Two-electron density-matrix bounds for triplet thioformaldehyde (H₂CS), (8e, 6o)

The model geometry, chosen for the triplet, is Cs, with these bond lengths in Å: C–S 1.69; each C–H 1.10. Angles: H1–C–H2 119°, H1–C–S 119°. H is the Coulomb Hamiltonian of 8 electrons in the 6 natural orbitals of a ³A″ CASSCF/cc-pVDZ solution, with 8 inner orbitals (6 a′, 2 a″) kept full. This finite model is defined by its integrals in double precision, and its lower bounds say nothing about the continuum.

Orbitals (Cs labels; main atomic weights):
1 (a′): mainly s; S 3s 86%, C 2p 12%
2 (a′): π(C–S); S 3p 83%, C 2p 17%
3 (a′): σ(C–S); S 3p 57%, C 2p 30%
4 (a′): π*(C–S); C 2p 79%, S 3p 17%
5 (a″): S 3p
6 (a′): σ*(C–S); S 3p 39%, C 2p 27%

The determinant Φ with occupations |222110⟩ and unpaired spins up lies at −436.4874 hartree. E is H's lowest triplet eigenvalue, in millihartree (mEh) from there, and −E will be called the correlation energy. How closely does each positivity condition bound E, and what does it forbid?

Energy bounds are rounded outwards (lower ones down, upper ones up). The gaps and percentages that follow come from the printed numbers, and are rounded up where marked ≤ and down where marked ≥.

⟨H⟩ is linear in the one- and two-electron density matrices (the moments), so its minimum under conditions that every state obeys is a lower bound, here certified in interval arithmetic. The minimizing moments are called the optimum. With annihilators a, occupations n = a†a and their total N, ⟨B†B⟩ ≥ 0 for any linear combination B of monomials aa (D), a†a† (Q) or a†a (G). For aaa (T1) or a†aa (T2), the three-electron terms cancel in ⟨B†B + BB†⟩ ≥ 0. With S_z = S = 1, the sum rules are ⟨X(N↑ − 5)⟩ = ⟨X(N↓ − 3)⟩ = ⟨XS₊⟩ = 0 for X = 1 or a†a. They fix 10 ↑↑, 15 ↑↓ and 3 ↓↓ electron pairs, and 0, 3 and 3 hole pairs. The 578 distinct moments fill blocks of these sizes.
operators | A′ | A″
D, Q, ΔS_z = 0 | 26 | 10
D, Q, ΔS_z = ±1 | 10 | 5
G, ΔS_z = 0 | 52 | 20
G, ΔS_z = ±1 | 26 | 10
T1, ΔS_z = ±1/2 | 55 | 35
T1, ΔS_z = ±3/2 | 10 | 10
T2, ΔS_z = ±1/2 | 195 | 111
T2, ΔS_z = ±3/2 | 55 | 35

H couples Φ by V = 98 mEh to a function with occupations |211211⟩ that lies Δ = 1010 above it, so those two alone reach about Δ/2 − √(V² + Δ²/4) = −9.4. Full CI (50 ³A″ functions) gives a state Ψ with the leading weights |222110⟩ 0.979, |211211⟩ 0.0079, |220112⟩ 0.0077, |122111⟩ 0.0025, |221111⟩ 0.0012, |022112⟩ 0.00062 and occupations 1.996, 1.991, 1.975, 1.008, 1.000, 0.029. Ψ proves E ≤ −24.8848 and is numerically exact, so a lower bound's gap to that is its own slack. Among cheaper upper bounds, CISD (41 functions) gives −24.708, with excitations counted by orbital occupations.

In the ladder, Pauli caps each spin orbital at one electron. An eigenvalue is the least value of a condition's mean square over B with coefficients of norm 1, and the last column has those below −10⁻⁵ of the next two conditions, at each optimum.
conditions | E ≥ | gap | gap over −E | seconds | eigenvalues
D | −3986 | 3961.1152 | 15918% | 0.3 | Q −3.0, G −12
D+Pauli | −2112 | 2087.1152 | 8387% | 0.3 | Q −1.0, G −5.2
DQ | −63.4 | 38.5152 | 155% | 0.3 | G −0.12, T1 −0.11
DG | −29.39 | 4.5052 | 18% | 0.6 | Q −0.0099, T1 −0.0072
DQG | −25.361 | 0.4762 | 1.9% | 0.7 | T1 −0.0011, T2 −0.0017
DQG+T1 | −25.0024 | 0.1176 | 0.47% | 1.2 | T2 −0.00036
DQG+T2 | −24.8849 | 0.0001 | ≤ 0.00041% | 5.2 | –
DQG+T1+T2 | −24.8849 | 0.0001 | ≤ 0.00041% | 5.8 | –

D alone lets orbital 3 [σ(C–S)] hold 3.88 electrons, and Pauli closes 47% of the D gap.

The D+Pauli optimum violates Q, for example on orbitals 1 [mainly s] and 4 [π*(C–S)]. For B = a†₁↑a†₄↑, B†B = (1−n₁↑)(1−n₄↑) = 1 − n₁↑ − n₄↑ + n₁↑n₄↑ has the rounded mean 0.000 in Ψ, but −0.987 in that optimum. In all, Q closes 98% of the D+Pauli gap. Imposing this inequality alone gives E ≥ −2069, or 2.1% of the gain from Q. All of Q on these 2 orbitals gives E ≥ −2035, or 3.8% of that gain.

The DQ optimum violates G, for example on orbitals 2 [π(C–S)], 3 [σ(C–S)], 4 [π*(C–S)] and 6 [σ*(C–S)]. Take B₁ = a†₄↓a₂↓, B₂ = a†₃↑a₆↑ and B₃ = a†₃↓a₆↓.
rounded mean of | Ψ | DQ
B₁†B₁ = n₂↓(1−n₄↓) = n₂↓ − n₂↓n₄↓ | 0.991 | 0.923
B₂†B₂ = (1−n₃↑)n₆↑ = n₆↑ − n₃↑n₆↑ | 0.012 | 0.033
B₃†B₃ = (1−n₃↓)n₆↓ = n₆↓ − n₃↓n₆↓ | 0.011 | 0.027
B₁†B₂ = a†₂↓a₄↓a†₃↑a₆↑ = a†₂↓a†₃↑a₆↑a₄↓ | −0.067 | −0.208
B₁†B₃ = a†₂↓a₄↓a†₃↓a₆↓ = a†₂↓a†₃↓a₆↓a₄↓ | −0.057 | −0.177
B₂†B₃ = a†₆↑a₃↑a†₃↓a₆↓ = −a†₃↓a†₆↑a₆↓a₃↑ | 0.004 | −0.006
For B = B₁ + 2B₂ + 2B₃, the last column gives ⟨B†B⟩ = 0.923 + 4×0.033 + 4×0.027 − 4×0.208 − 4×0.177 − 8×0.006 = −0.425, against 0.619 in Ψ. In all, G closes 99% of the DQ gap. Imposing this 3×3 block alone gives E ≥ −51.3, or 32% of the gain from G. All of G on these 4 orbitals gives E ≥ −27.99, or 93% of that gain.

The DG optimum violates Q, for example on orbitals 3 [σ(C–S)] and 6 [σ*(C–S)]. For B = a†₃↑a†₆↑, B†B = (1−n₃↑)(1−n₆↑) = 1 − n₃↑ − n₆↑ + n₃↑n₆↑ has the rounded mean 0.000 in Ψ, but −0.003 in that optimum. In all, Q closes 89% of the DG gap. Imposing this inequality alone gives E ≥ −29.18, or 5.2% of the gain from Q. All of Q on these 2 orbitals gives E ≥ −28.95, or 11% of that gain.

The DQG optimum violates T1, for example on orbitals 2 [π(C–S)] and 5 [S 3p]. For B = a₅↓a₅↑a₂↓ (braces are anticommutators), {B†, B} = n₂↓n₅↑n₅↓ + (1−n₂↓)(1−n₅↑)(1−n₅↓) = 1 − n₂↓ − n₅↑ − n₅↓ + n₂↓n₅↑ + n₂↓n₅↓ + n₅↑n₅↓ has the rounded mean 0.0000 in Ψ, but −0.0006 in that optimum. In all, T1 closes 75% of the DQG gap. Imposing this inequality alone gives E ≥ −25.350, or 3.1% of the gain from T1. All of T1 on these 2 orbitals gives E ≥ −25.350, or 3.1% of that gain.

The DQG optimum violates T2, for example on orbitals 1 [mainly s], 5 [S 3p] and 6 [σ*(C–S)]. For B = a†₅↑a₆↓a₁↓, {B†, B} = n₁↓(1−n₅↑)n₆↓ + (1−n₁↓)n₅↑(1−n₆↓) = n₅↑ − n₁↓n₅↑ + n₁↓n₆↓ − n₅↑n₆↓ has the mean 0.0001 in Ψ, but −0.0003 in that optimum. In all, T2 closes 99.98% of the DQG gap. Imposing this inequality alone gives E ≥ −25.352, or 1.9% of the gain from T2. All of T2 on these 3 orbitals gives E ≥ −25.337, or 5.0% of that gain.

The DQG+T1 optimum violates T2, for example on orbitals 2 [π(C–S)], 3 [σ(C–S)], 4 [π*(C–S)] and 6 [σ*(C–S)]. Take B₁ = a†₃↑a₆↓a₄↓ and B₂ = a†₃↑a₃↓a₂↓.
rounded mean of | Ψ | DQG+T1
{B₁†, B₁} = (1−n₃↑)n₄↓n₆↓ + n₃↑(1−n₄↓)(1−n₆↓) = n₃↑ − n₃↑n₄↓ − n₃↑n₆↓ + n₄↓n₆↓ | 0.98173 | 0.98186
{B₂†, B₂} = n₂↓(1−n₃↑)n₃↓ + (1−n₂↓)n₃↑(1−n₃↓) | 0.00341 | 0.00331
{B₁†, B₂} = [(1−n₃↑) + n₃↑]a†₄↓a†₆↓a₃↓a₂↓ = a†₄↓a†₆↓a₃↓a₂↓ | −0.05671 | −0.05764
In the last column the cross term's size exceeds the Cauchy–Schwarz limit √(0.98186×0.00331) = 0.05701. For B = B₁ + 16B₂, ⟨B†B + BB†⟩ = 0.98186 + 256×0.00331 − 32×0.05764 = −0.01526, against 0.03997 in Ψ. In all, T2 closes 99.9% of the DQG+T1 gap. Imposing this 2×2 block alone gives E ≥ −25.0005, or 1.6% of the gain from T2. All of T2 on these 4 orbitals gives E ≥ −24.9502, or 44% of that gain.

The optima's moments, here and above, are uncertified. In this selection, n with no arrow counts both spins, and S is an orbital's spin.
rounded mean of | Ψ | DQG+T1+T2 | DQG+T1 | DQG | DQ
n₁ | 1.996 | 1.996 | 1.996 | 1.996 | 1.987
n₂ | 1.991 | 1.991 | 1.990 | 1.990 | 1.919
n₃ | 1.975 | 1.975 | 1.975 | 1.974 | 1.913
n₄ | 1.008 | 1.008 | 1.008 | 1.008 | 1.022
n₅ | 1.000 | 1.000 | 1.001 | 1.001 | 1.066
n₆ | 0.029 | 0.029 | 0.030 | 0.030 | 0.093
a†₆↑a†₆↓a₃↓a₃↑ | −0.087 | −0.087 | −0.087 | −0.088 | −0.202
a†₆↑a†₆↓a₁↓a₁↑ | −0.025 | −0.025 | −0.025 | −0.026 | −0.045
a†₆↑a†₆↓a₂↓a₂↑ | −0.019 | −0.019 | −0.019 | −0.019 | −0.047
S₄·S₅ | 0.246 | 0.246 | 0.246 | 0.246 | 0.199
S₃·S₆ | −0.005 | −0.005 | −0.005 | −0.006 | 0.010

So −24.8849 ≤ E ≤ −24.8848. CISD provably holds at least 24.708/25.361 ≥ 97.4% of the correlation energy by DQG, and 24.708/24.8849 ≥ 99.2% by DQG+T1+T2.